Weighted clusters for the spin-1/2 Heisenberg model in a field on a modulated body-centred cubic lattice, J = (1, 0.6, 0.5), h = 3.5

Spins 1/2 sit on an infinite body-centred cubic lattice with a periodic pattern of couplings. Its 3D cell has five sites (A1 to A4, B), and A2(−1,0,0) is A2 shifted by (−1,0,0) cells. Each cell's 20 bonds form three symmetry classes:
class 1, J₁ = 1: A1–A2, A1–A2(−1,0,0), A3–A4, A3–A4(−1,0,0) (making chains)
class 2, J₂ = 0.6: A1–A3(0,0,1), A1–A3(−1,0,1), A1–A4(0,−1,1), A1–A4(−1,−1,1), A2–A3, A2–A3(−1,0,0), A2–A4(0,−1,0), A2–A4(−1,−1,0) (making one-dimensional strands)
class 3, J₃ = 0.5: A1–B(0,−1,0), A1–B(−1,−1,0), A2–B, A2–B(−1,0,0), A3–B(0,0,−1), A3–B(−1,0,−1), A4–B, A4–B(1,0,0) (making one-dimensional strands)
H = Σ J Sᵢ·Sⱼ − h Σ Sᶻᵢ counts each bond once, with h = 3.5 and ħ = 1. Bound the ground-state energy per site, e.

Bounds are rounded outwards (lower ones down, upper ones up), and the levels in the term-by-term sum down; a tiny safety margin can shift even round values. Unless stated otherwise, gaps and percentages come from the printed numbers.

Let c₁, c₂, c₃ be the means of ⟨S·S⟩ over each class and m(A), m(B) those of ⟨Sᶻ⟩ over each letter's sites. Then e = 0.8 c₁ + 0.96 c₂ + 0.8 c₃ − 2.8 m(A) − 0.7 m(B). Let each bond take the field (35/54)|J| from an A site and 0.875 |J| from a B site. One bond splits by its total Sᶻ, with levels −0.75, 0.25, −43/108, 97/108 in class 1; −0.45, 0.15, −43/180, 97/180 in class 2; −0.125 ± √(0.25² + (49/864)²), −221/864, 437/864 in class 3. Term by term, e ≥ −(4/5) × 0.75 − (8/5) × 0.45 − (8/5) × 0.3814 > −1.9303.

Any state bounds e from above. These repeat a unit along the given cell vectors, perhaps with commuting or disjoint gates on top, so that interval arithmetic can evaluate them on the infinite lattice.
optimized unit | repeated by | e ≤
ten unentangled spins | (1,0,0) (1,−1,1) (0,1,1) | −1.2456
ten spins with 40 commuting gates exp(−iθSᶻSᶻ), one a bond, in local axes | (1,0,0) (1,−1,1) (0,1,1) | −1.2739
two 10-site clusters | (2,0,0) (1,−1,1) (1,−1,−1) | −1.2605
two 10-site clusters joined by five 4-site gates | (2,0,0) (1,−1,−1) (0,1,−1) | −1.2684

For Anderson's cluster bound, spread one cell's total couplings, 4 for c₁, 4.8 for c₂, 4 for c₃, −14 for m(A) and −3.5 for m(B), over the matching terms in a cluster, to make an operator W. Averaged over its symmetry copies, ⟨W⟩ = 5e in the ground state, so e ≥ λ/5 for its lowest eigenvalue λ. The weights can be tuned, and other terms added with weights that cancel over equivalent places, since neither changes that average. These are six of 50 clusters tried with tuned weights, each the best trade-off of bound and simplicity in its size range, except V, picked as a weaker contrast:
I, a square with two of its 20 neighbours: A1, A2, A1(1,0,0), A3(0,0,1), A4(0,−1,1), B(0,−1,0)
II, A1 with six of its eight neighbours and one further site: A1, A2, A2(−1,0,0), A4(−1,−1,0), B(0,−1,0), B(−1,−1,0), A3(0,0,1), A3(−1,0,1)
III, A1 with its eight neighbours and one further site: A1, A2, A2(−1,0,0), A4(−1,−1,0), B(0,−1,0), B(−1,−1,0), A3(0,0,1), A3(−1,0,1), A4(0,−1,1), A4(−1,−1,1)
IV, A1 with its eight neighbours and three further sites: A1, A2, A2(−1,0,0), A4(−1,−1,0), B(0,−1,0), B(−1,−1,0), A3(0,0,1), A3(−1,0,1), A4(0,−1,1), A4(−1,−1,1), A1(1,0,0), A1(−1,0,0)
V, a class-3 square with six of its 22 neighbours and two further sites: A1, B(0,−1,0), A2(0,−1,0), B(−1,−1,0), A3(0,−1,1), A4(−1,−1,0), A2, A1(0,−1,0), A2(−1,0,0), A1(1,−1,0), A3(−1,0,0), A4(0,−2,1)
VI, A1 with its eight neighbours and five further sites: A1, A2, A2(−1,0,0), A4(−1,−1,0), B(0,−1,0), B(−1,−1,0), A4(0,−1,1), A4(−1,−1,1), A3(0,−1,1), A3(0,0,1), A3(−1,0,1), B(−1,0,0), A1(1,0,0), A1(−1,0,0)

The table has certified lower bounds on e, with the number of free weights in brackets. The gap is from a row's best bound to the best trial state's energy, relative to that energy's magnitude, 1.2739.
cluster | sites | bonds by class | equal weights | tuned weights | added pair terms | added three-site terms | gap | seconds
I | 6 | 2+4+2 | −1.5849 | −1.3922 (4) | −1.3913 (8) | none free | 9.2% | 0.4
II | 8 | 2+4+4 | −1.7311 | −1.3695 (5) | −1.3618 (13) | −1.3618 (24) | 6.9% | 0.4
III | 10 | 2+6+4 | −1.9117 | −1.3421 (7) | −1.3384 (23) | −1.3381 (57) | 5.0% | 4
IV | 12 | 4+10+6 | −1.5698 | −1.3285 (12) | −1.3229 (42) | −1.3220 (141) | 3.8% | 26
V | 12 | 4+8+8 | −1.4402 | −1.3750 (5) | −1.3568 (13) | −1.3559 (27) | 6.4% | 3
VI | 14 | 6+10+12 | −1.4123 | −1.3249 (18) | −1.3168 (66) | not run | 3.4% | 22
On VI, tuned weights close 63% of the gap from −1.4123 and added pair terms 5.9%. The 10 sites of III beat the 12 of V by 0.0178.

Number the sites of IV from 1 to 12. Each row's terms share its weight evenly.
for | terms | equal weight | mean in a ground state of that W | tuned weight
c₁ | 1–2, 1–3 | 2 | −0.342 | 3.27
c₁ | 2–11, 3–12 | 2 | −0.436 | 0.73
c₂ | 1–7, 1–8 | 0.96 | −0.246 | 1.99
c₂ | 1–9, 1–10 | 0.96 | −0.246 | 1.99
c₂ | 2–4, 3–4 | 0.96 | −0.089 | 0.46
c₂ | 7–11, 8–12 | 0.96 | −0.207 | 0.18
c₂ | 9–11, 10–12 | 0.96 | −0.207 | 0.18
c₃ | 1–5, 1–6 | 4/3 | −0.299 | 2.73
c₃ | 4–5, 4–6 | 4/3 | −0.035 | 0.62
c₃ | 5–11, 6–12 | 4/3 | −0.310 | 0.65
m(A) | 1 | −1.4 | −0.268 | −6.96
m(A) | 2, 3 | −2.8 | 0.303 | −2.87
m(A) | 4 | −1.4 | 0.272 | −0.67
m(A) | 7, 8 | −2.8 | 0.463 | −1.19
m(A) | 9, 10 | −2.8 | 0.463 | −1.19
m(A) | 11, 12 | −2.8 | −0.129 | −1.12
m(B) | 5, 6 | −3.5 | 0.397 | −3.5
Equal weights let m(A) be −0.268 on site 1 but 0.463 on the equivalent site 9. Tuning gives these two terms the weights −7.0 and −0.60, and both means become 0.272 in a mixture of the tuned W's lowest states. For total Sᶻ = 1, 2, 3, 4, 5, W's lowest levels are −6.2561, −6.5067, −6.6427, −6.6414, −6.4591, and no other sector goes below the least of them. With these rounded weights, interval Cholesky factorization proves W ≥ −6.6428, so e ≥ −1.3286. The table's −1.3285 comes from a separate certificate, with the weights tuned to seven decimals.

That optimum still tells apart operators that the lattice makes equivalent. Added terms equalize the sets (a), (b) and (c) in turn, each the best of up to four tried, using seven of the 30 further free weights.
set | added terms | mean just before its turn | weight
(a) | SˣSˣ + SʸSʸ on 1–11, 1–12 | 0.160 | −1.37
(a) | SˣSˣ + SʸSʸ on 2–3 | 0.181 | 0.48
(a) | SˣSˣ + SʸSʸ on 7–8 | 0.190 | 0.38
(a) | SˣSˣ + SʸSʸ on 9–10 | 0.190 | 0.51
(b) | Sᶻ₁Sᶻ₁₁, Sᶻ₁Sᶻ₁₂ | 0.073 | −0.61
(b) | Sᶻ₂Sᶻ₃ | 0.077 | 0.1
(b) | Sᶻ₇Sᶻ₈ | 0.082 | 0.2
(b) | Sᶻ₉Sᶻ₁₀ | 0.082 | 0.31
(c) | SˣSˣ + SʸSʸ on 1–4 | 0.164 | −0.34
(c) | SˣSˣ + SʸSʸ on 2–7, 3–8 | 0.181 | 0.34
The 17 earlier weights are now 3.59, 0.41, 2.24, 2.16, 0.25, 0.1, 0.05, 2.93, 0.55, 0.52, −7.98, −2.42, −0.57, −1.11, −1.09, −0.83, −3.5. With this rounding, W ≥ −6.6239, so e ≥ −1.3248, a gain of 0.0038. With unrounded weights, the three steps bring 67%, 22% and 11% of the gain. The table's −1.3229 comes from a separate certificate, with all 42 free weights tuned to seven decimals.

The best lower bound is the table's entry for VI with added pair terms, whose certificate isn't printed. So −1.3168 ≤ e ≤ −1.2739, which is 0.0283 to 0.0712 below the unentangled state's −1.2456. Diagonalizing 15 sites with periods (2,0,1) (1,1,0) (1,0,−1) gives an uncertified −1.1507, which the upper bound rules out for the infinite lattice.
uncertified mean | optimum of cluster VI | best trial state | difference × coefficient in e
c₁ | −0.1578 | −0.1036 | 0.0434
c₂ | −0.1426 | −0.0874 | 0.0530
c₃ | −0.0478 | −0.0043 | 0.0348
m(A) | 0.2651 | 0.2933 | −0.0790
m(B) | 0.3899 | 0.4036 | −0.0096
The last column adds up to 0.0426, which differs from cluster VI's gap of 0.0429 owing to rounding.

Retuning cluster IV, without added terms, at other values of h gives these bounds, beside some of its uncertified means:
h | e ≥ | m(A) | m(B)
0.5 | −0.8196 | 0.03 | 0.08
1.5 | −0.9049 | 0.11 | 0.22
2.5 | −1.0750 | 0.18 | 0.32
4.5 | −1.6687 | 0.39 | 0.45
5.5 | −2.1101 | 0.50 | 0.50
7.5 | −3.1101 | 0.50 | 0.50
Used as a trial state at another h, the original ground state has energy e + (−0.8 m(A) − 0.2 m(B))(h − 3.5), which can't be below that row's bound. Since e ≤ −1.2739, h = 4.5 gives 0.8 m(A) + 0.2 m(B) ≤ (−1.6687 + 1.2739)/(−1) ≤ 0.395 and h = 2.5 gives 0.8 m(A) + 0.2 m(B) ≥ (−1.0750 + 1.2739)/1 ≥ 0.198.